Moment bounds for a linear trimer of e_g ions with five electrons

The cluster has six orbitals and five electrons, with model parameters in eV:
- ions A, B and C: orbitals z² and x²−y² at ε = 0, with z² raised by 1; U = 2.5, J = 0.5
Each atom has Σ εᵢnᵢ + U Σ nᵢ↑nᵢ↓, plus Kanamori's (U − 5J/2)nᵢnⱼ − 2J Sᵢ·Sⱼ + J(c†ᵢ↑c†ᵢ↓cⱼ↓cⱼ↑ + h.c.) for each pair of its orbitals. The hopping −t Σσ (c†ᵢσ cⱼσ + h.c.) has t = 0.6 for A(z²)–B(z²) and B(z²)–C(z²); t = 0.3 for A(x²−y²)–B(x²−y²) and B(x²−y²)–C(x²−y²).

E(S) is this finite model's lowest energy with total spin S, measured from 4 eV, the rounded minimum without hopping. Do high-degree operators on single atoms or bilinears between atoms give the better lower bound?

Bounds are rounded outwards (lower ones down, upper ones up). Gaps and percentages come from the printed numbers.

Writing n(s) for n electrons with spin s, the interacting atoms have these lowest energies at and near their fillings:
- A, B and C: 0(0) at 0; 1(1/2) at 0; 2(0) at 2.382; 2(1) at 2; 3(1/2) at 6

Without hopping, a lowest state has 1(1/2) on A, 2(1) on B and 2(1) on C, at 2 + 2. With it, numerical eigenvectors give E(1/2) ≤ −1.1594, E(3/2) ≤ −1.0000 and E(5/2) ≤ −0.8485. For certified lower bounds we minimize ⟨H⟩ over symmetric moments that make ⟨X†Y⟩ positive semidefinite for X and Y in one list for the whole cluster, in a state annihilated by Σnᵢ − 5, by the total Sᶻ − S and S⁺, and by operators that lead to an impossible sector. The list always has 1, c, c† and the bilinears within each atom.

One route adds the bilinears between atoms, which gives the D, Q and G conditions. The other makes each interacting atom's density matrix positive, and adds the spin-½ parts of its cubic operators c†cc and quintic ones c†c†ccc, with adjoints, in which just one orbital, a hopping one, appears an odd number of times. For example, with A's orbitals numbered in order, the commutator of c₁↑ with that atom's energy is c₁↑ + 2.5n₁↓c₁↑ + n₂↑c₁↑ + 1.5n₂↓c₁↑ − 0.5S⁻₂c₁↓ + 0.5c†₁↓c₂↓c₂↑. Spin dressing adds Sᶻc↑ + S⁻c↓, with an ion's spin and another atom's hopping electron.

constraints | moments for each S | seconds | E(1/2) ≥ | E(3/2) ≥ | E(5/2) ≥ | gap/|E(1/2)|
atomic density matrices | 114, 114, 114 | 0.2 | −2.546 | −1.698 | −0.8486 | 120%
those + cubic | 266, 266, 266 | 0.3 | −1.394 | −1.226 | −0.8486 | 20%
those + cubic + quintic | 610, 610, 610 | 1.2 | −1.348 | −1.211 | −0.8486 | 16%
DQG | 274, 274, 274 | 0.5 | −1.317 | −1.0093 | −0.8486 | 14%
DQG + atomic density matrices | 284, 284, 284 | 0.5 | −1.313 | −1.0052 | −0.8486 | 13%
both routes | 732, 732, 732 | 2.2 | −1.2585 | −1.0031 | −0.8486 | 8.5%
both + spin dressing | 930, 930, 930 | 4.6 | −1.2056 | −1.0013 | −0.8486 | 4.0%

For the doublet, which hopping takes down to −1.16 eV, the two routes do about equally well. The trial states put the quartet 159.4 meV above the doublet, and the table proves at least 158.1 meV. These are some uncertified optimal moments for S = 1/2, each rounded on its own, where a hop is Σσ (c†c + h.c.).

mean of | first row | with cubic | DQG | last row | trial state, symmetrized
electrons in A(z²) | 0.500 | 0.670 | 0.645 | 0.647 | 0.650
electrons in A(x²−y²) | 1.000 | 1.015 | 1.015 | 1.010 | 1.004
electrons in B(z²) | 1.000 | 0.621 | 0.685 | 0.689 | 0.701
electrons in B(x²−y²) | 1.000 | 1.009 | 0.993 | 0.997 | 0.992
spin squared on A | 1.375 | 1.478 | 1.440 | 1.431 | 1.436
spin squared on B | 2.000 | 1.364 | 1.344 | 1.305 | 1.319
hop A(z²)–B(z²) | 1.414 | 0.995 | 1.021 | 1.048 | 1.066
hop A(x²−y²)–B(x²−y²) | 1.414 | 0.815 | 0.655 | 0.705 | 0.633
spin product of A and B | −1.000 | −0.663 | −0.699 | −0.717 | −0.800

Scaling every hopping changes the comparison as follows, leaving out S = 5/2 (within 1 meV throughout).

S | factor | E(S) ≤ | with cubic | gap | DQG | gap
1/2 | 0.25 | −0.2078 | −0.2812 | 35% | −0.329 | 58%
1/2 | 0.5 | −0.4615 | −0.616 | 33% | −0.605 | 31%
1/2 | 2 | −3.1171 | −3.334 | 7.0% | −3.231 | 3.7%
1/2 | 4 | −7.7747 | −7.958 | 2.4% | −7.8399 | 0.84%
3/2 | 0.25 | −0.2114 | −0.2698 | 28% | −0.2486 | 18%
3/2 | 0.5 | −0.4486 | −0.571 | 27% | −0.4665 | 4.0%
3/2 | 2 | −2.3676 | −2.731 | 15% | −2.3706 | 0.13%
3/2 | 4 | −5.8611 | −6.256 | 6.7% | −5.8639 | 0.048%